An SU(N) antiferromagnet on a graph of five sites and eight bonds

Each site has one of N colours A, B, …, and Pᵢⱼ swaps two sites. Enclose the lowest eigenvalue E₀ of
  (a) H = 3P₁₂ + 3P₁₃ + 3P₂₃ + P₂₄ + P₂₅ + P₃₄ + P₃₅ + 3P₄₅, with N = 4
  (b) H = 3P₁₂ + 3P₁₃ + 3P₂₃ + P₂₄ + 3P₂₅ + 3P₃₄ + P₃₅ + 2P₄₅, with N = 4
  (c) H = P₁₂ + P₁₃ + 3P₂₃ + 3P₂₄ + 3P₂₅ + 3P₃₄ + 3P₃₅ + P₄₅, with N = 4
  (d) H = P₁₂ + P₁₃ + 3P₂₃ + 4P₂₄ + 4P₂₅ + 4P₃₄ + 4P₃₅ + P₄₅, with N = 3

Bounds are rounded outwards (lower ones down, upper ones up). Percentages come from the rounded numbers as printed.

(a) Each swap is ±1, so E₀ ≥ −16. A group of sites is classified by Young diagrams of at most N rows, written by their row lengths. The sum of the swaps of a new site with the group equals the content of the new box, its column minus its row (Jucys and Murphy). Too few colours forbid the lowest contents. Split H into the left sides of
  P₁₂ + P₂₃ + P₂₄ + P₂₅ ≥ −3: site 2's box has content at least 1 − N = −3
  P₁₃ + P₂₃ + P₃₄ + P₃₅ ≥ −3: site 3's box has content at least −3
  2P₁₂ + 2P₁₃ + P₂₃ + 3P₄₅ ≥ −8
The shared terms add up: 2 + 1 = 3 for P₁₂, P₁₃; 1 + 1 + 1 = 3 for P₂₃. So E₀ ≥ −14.

For an upper bound, take the antisymmetric states of colours ABC on sites 1, 2 and 3; CD on sites 4 and 5. A swap is −1 within a group, and between groups its mean is the chance that the two colours agree. So ⟨H⟩ = 3·(−1) + 3·(−1) + 3·(−1) + 1/6 + 1/6 + 1/6 + 1/6 + 3·(−1) = −34/3 ≤ −11.3333.

Hence −14 ≤ E₀ ≤ −11.3333, a gap of 17% of the trial energy's depth below the spectrum's mean (at 4). Numerically (uncertified) E₀ ≈ −13.0000, so the upper bound has 63% of the slack.

(b) Each swap is ±1, so E₀ ≥ −19. The swaps of two new sites with a group add up to their two contents minus their own swap, which must be 1 if their boxes share a row and −1 if they share a column. Split H into the left sides of
  2(P₂₃ + P₂₅ + P₃₄ + P₄₅) ≥ −8: adding 2 and 4 to {3, 5} gives at least −2 − 3 + 1 from (1, 1), −1 + 0 − 1 from (2)
  (1/2)(P₁₂ + P₂₄ + P₂₅ + P₁₃ + P₃₄ + P₃₅) ≥ −2: adding 2 and 3 to {1, 4, 5} gives at least 1 − 3 − 1 from (1, 1, 1), −2 − 3 + 1 from (2, 1), −1 + 0 − 1 from (3)
  (1/2)(P₁₂ + P₂₃ + P₂₄ + P₂₅) ≥ −3/2: site 2's box has content at least −3
  (1/2)(P₁₃ + P₂₃ + P₃₄ + P₃₅) ≥ −3/2: site 3's box has content at least −3
  2P₁₂ + 2P₁₃ ≥ −4
Here 2 + 1/2 + 1/2 = 3 for P₁₂, P₁₃, P₂₃, P₂₅, P₃₄; 1/2 + 1/2 = 1 for P₂₄, P₃₅. So E₀ ≥ −17.

For an upper bound, take the antisymmetric states of colours ABCD on sites 1, 2, 3 and 4; C on site 5. So ⟨H⟩ = 3·(−1) + 3·(−1) + 3·(−1) − 1 + 3·(1/4) + 3·(−1) + 1/4 + 2·(1/4) = −23/2 = −11.5.

Hence −17 ≤ E₀ ≤ −11.5, a gap of 34% of the trial energy's depth below the spectrum's mean (at 19/4). Numerically E₀ ≈ −14.0000, so the lower bound has 55% of the slack.

(c) Each swap is ±1, so E₀ ≥ −18. Split H into the left sides of
  (1/2)(P₂₃ + P₂₄ + P₃₅ + P₄₅) ≥ −2: adding 2 and 5 to {3, 4} gives at least −2 − 3 + 1 from (1, 1), −1 + 0 − 1 from (2)
  (1/2)(P₂₃ + P₂₅ + P₃₄ + P₄₅) ≥ −2: adding 2 and 4 to {3, 5} gives at least −2 − 3 + 1 from (1, 1), −1 + 0 − 1 from (2)
  (3/2)(P₂₄ + P₂₅ + P₃₄ + P₃₅) ≥ −6: adding 2 and 3 to {4, 5} gives at least −2 − 3 + 1 from (1, 1), −1 + 0 − 1 from (2)
  P₁₂ + P₂₃ + P₂₄ + P₂₅ ≥ −3: site 2's box has content at least −3
  P₁₃ + P₂₃ + P₃₄ + P₃₅ ≥ −3: site 3's box has content at least −3
Here 1/2 + 1/2 + 1 + 1 = 3 for P₂₃; 1/2 + 3/2 + 1 = 3 for P₂₄, P₃₅, P₂₅, P₃₄; 1/2 + 1/2 = 1 for P₄₅. So E₀ ≥ −16.

For an upper bound, take the antisymmetric states of colours A on site 1; ABCD on sites 2, 3, 4 and 5. So ⟨H⟩ = 1/4 + 1/4 + 3·(−1) + 3·(−1) + 3·(−1) + 3·(−1) + 3·(−1) − 1 = −31/2 = −15.5.

Hence −16 ≤ E₀ ≤ −15.5, a gap of 2.5% of the trial energy's depth below the spectrum's mean (at 9/2). Numerically E₀ ≈ −15.6235, so the lower bound has 75% of the slack.

(d) Each swap is ±1, so E₀ ≥ −22. All the swaps within a group add up to the sum of its contents. Split H into the left sides of
  2(P₂₄ + P₂₅ + P₃₄ + P₃₅) ≥ −4: adding 2 and 3 to {4, 5} gives at least 1 − 2 − 1 from (1, 1), −1 + 0 − 1 from (2)
  P₁₂ + P₂₃ + P₂₄ + P₂₅ ≥ −2: site 2's box has content at least −2
  P₁₃ + P₂₃ + P₃₄ + P₃₅ ≥ −2: site 3's box has content at least −2
  P₂₃ + P₂₄ + P₂₅ + P₃₄ + P₃₅ + P₄₅ ≥ −2: the narrowest diagram has contents 0, −1, −2, 1
Here 2 + 1 + 1 = 4 for P₂₄, P₂₅, P₃₄, P₃₅; 1 + 1 + 1 = 3 for P₂₃. So E₀ ≥ −10.

For an upper bound, take the antisymmetric states of colours AB on sites 1 and 4; ABC on sites 2, 3 and 5. So ⟨H⟩ = 1/3 + 1/3 + 3·(−1) + 4·(1/3) + 4·(−1) + 4·(1/3) + 4·(−1) + 1/3 = −22/3 ≤ −7.3333.

Hence −10 ≤ E₀ ≤ −7.3333, a gap of 18% of the trial energy's depth below the spectrum's mean (at 22/3). Numerically E₀ ≈ −9.5887, so the upper bound has 85% of the slack.